An infinite checkerboard sheet of HeH, with a cell of 3.1 bohr

The sheet has two perpendicular axes of 3.1 bohr, and each cell holds He at (0, 0, 0) and H at (1/2, 1/2, 0), given as two fractions of those axes and a height z in bohr. The nuclei are clamped point charges, Z = 2 and 1. Electrons, N = 3 per cell, move in all of three-dimensional space with kinetic energy p²/2 and repulsion 1/r (atomic units). Bound the ground-state energy per cell, e, in the limit of large periodic supercells.

Bounds are rounded outwards (lower ones down, upper ones up). Gaps and percentages come from the printed numbers.

From below. Replace the repulsion by erf(r/s)/r with s = 1.2, which is smaller and has a positive Fourier transform. Its energy then lies above its tangent at any reference charge (Onsager). Neutralize each nucleus by Gaussian clouds ∝ exp(−r²/w²), with the charges He 1.2 (w = 0.48) + 0.8 (w = 1.2); H 0.6 (w = 0.75) + 0.4 (w = 2.6). The electrons become independent, and a cloud of charge q adds q erf(r/√(w² + s²))/r to its nucleus's potential, which makes it short-ranged:

r | 0.4 | 0.7 | 1 | 2 | 3
He | −3.5 | −1.4 | −0.65 | −0.055 | −0.0037
H | −1.9 | −0.83 | −0.44 | −0.078 | −0.019

The constants per cell are −N/(s√π) = −1.410 for the electrons' self-energy, −1.619 for the clouds', and 0.720 from the leftover repulsions Σqq′ erfc(d/√(w² + w′² + s²))/d between sites at distance d. They come from these pairs, at unrounded d:

pair | d | number per cell | energy
He–H | 2.192 | 4 | 0.569
He–He | 3.100 | 2 | 0.032
H–H | 3.100 | 2 | 0.071
He–He | 4.384 | 2 | 0.001
H–H | 4.384 | 2 | 0.016
others | – | – | 0.031

Neumann walls can only lower the levels, so cut space at a centred slab of thickness 8. Outside it the potential exceeds −0.014, so nothing there lies below the Fermi level, −0.0162. Each screened nucleus's potential is negative from the walls on, so adding its mirror images lowers the potential inside and makes it periodic. Those bands are certified with 4515 cosine and plane waves, where a Schur complement for the others costs 0.039, and on 144 k-points, where concavity in k costs 0.021. With both allowances they sum to at least −1.960, and the occupied ones, with all but the farthest waves' part of that complement, are:

band | parity | near k = 0 | sampled range | electrons | energy
1 | even in z | −1.091 | −1.091 to −0.756 | 2 | −1.833
2 | even in z | 0.040 | −0.197 to 0.145 | 0.83 | −0.092
3 | odd in z | −0.052 | −0.052 to 0.798 | 0.17 | −0.005
The energies total −1.930. Concavity, the farthest waves and rounding take off another 0.030.

From above. Take Bloch orbitals that vanish on the walls (4338 waves, periodic parts frozen around each of 49 k-points). Confining the electric field to the slab can only raise its energy (Thomson), which bounds the electrostatics by an Ewald sum over mirror images. The freezing damps exchange at separation r by no more than a factor 1 − (r/11)², and what lies beyond is negative and dropped.

trial state | kinetic | ions and Hartree ≤ | exchange ≤ | e ≤ | time
unpolarized | 3.749 | −5.457 | −1.318 | −3.02 | 27 s

The lower bound depends on the clouds as follows, each with its own s. The sums list the three constants in the order above, and gaps are relative to the trial state's exchange energy.

clouds | s | constants + bands | e ≥ | gap to −3.02, over 1.318 | time
points (w = 0) | 1.5 | −1.128 − 1.881 + 0.153 − 1.627 | −4.49 | 112% | 55 s
He 2 (w = 0.79); H 1 (w = 1.6) | 1.2 | −1.410 − 1.597 + 0.633 − 1.900 | −4.28 | 96% | 54 s
He 1.2 (w = 0.48) + 0.8 (w = 1.2); H 0.6 (w = 0.75) + 0.4 (w = 2.6) | 1.2 | −1.410 − 1.619 + 0.720 − 1.960 | −4.27 | 95% | 52 s

At fixed clouds, s trades two losses, measured here in the best trial state: the dropped repulsion erfc(r/s)/r, mirror images included, and the energy of the density's fluctuations about its mean.

s | dropped repulsion | fluctuations | constants + bands | e ≥
0.54 | 0.161 | 1.97 | −3.134 − 2.206 + 0.526 − 0.705 | −5.52
0.84 | 0.336 | 0.982 | −2.015 − 1.915 + 0.587 − 1.216 | −4.56
1.2 | 0.600 | 0.527 | −1.410 − 1.619 + 0.720 − 1.960 | −4.27
1.5 | 0.866 | 0.349 | −1.128 − 1.421 + 0.888 − 2.720 | −4.39
1.8 | 1.17 | 0.248 | −0.940 − 1.260 + 1.107 − 3.518 | −4.62

The walls can also be moved in. The spreads are the electrons' uncertified rms z.

slab | potential outside ≥ | e ≥ (Neumann) | spread | e ≤ (Dirichlet) | spread
5 | −0.12 | −4.34 | some at the floor | −2.99 | 0.625
6 | −0.055 | −4.29 | some at the floor | −3.01 | 0.663
8 | −0.014 | −4.27 | 0.852 | −3.02 | 0.699

So −4.27 ≤ e ≤ −3.02, a gap of 0.417 per electron. Per cell it is 95% of the trial exchange energy and 41% of the upper bound's size. Narrowing the slab to 5 costs 0.07 below and 0.03 above, and there the proved floor outside, which is not sharp, limits the Fermi level. At s = 1.2 the two losses make up 48.0% and 42.2% of the gap, and the band sum's allowances 4.8%, which leaves 5.0% for the rest.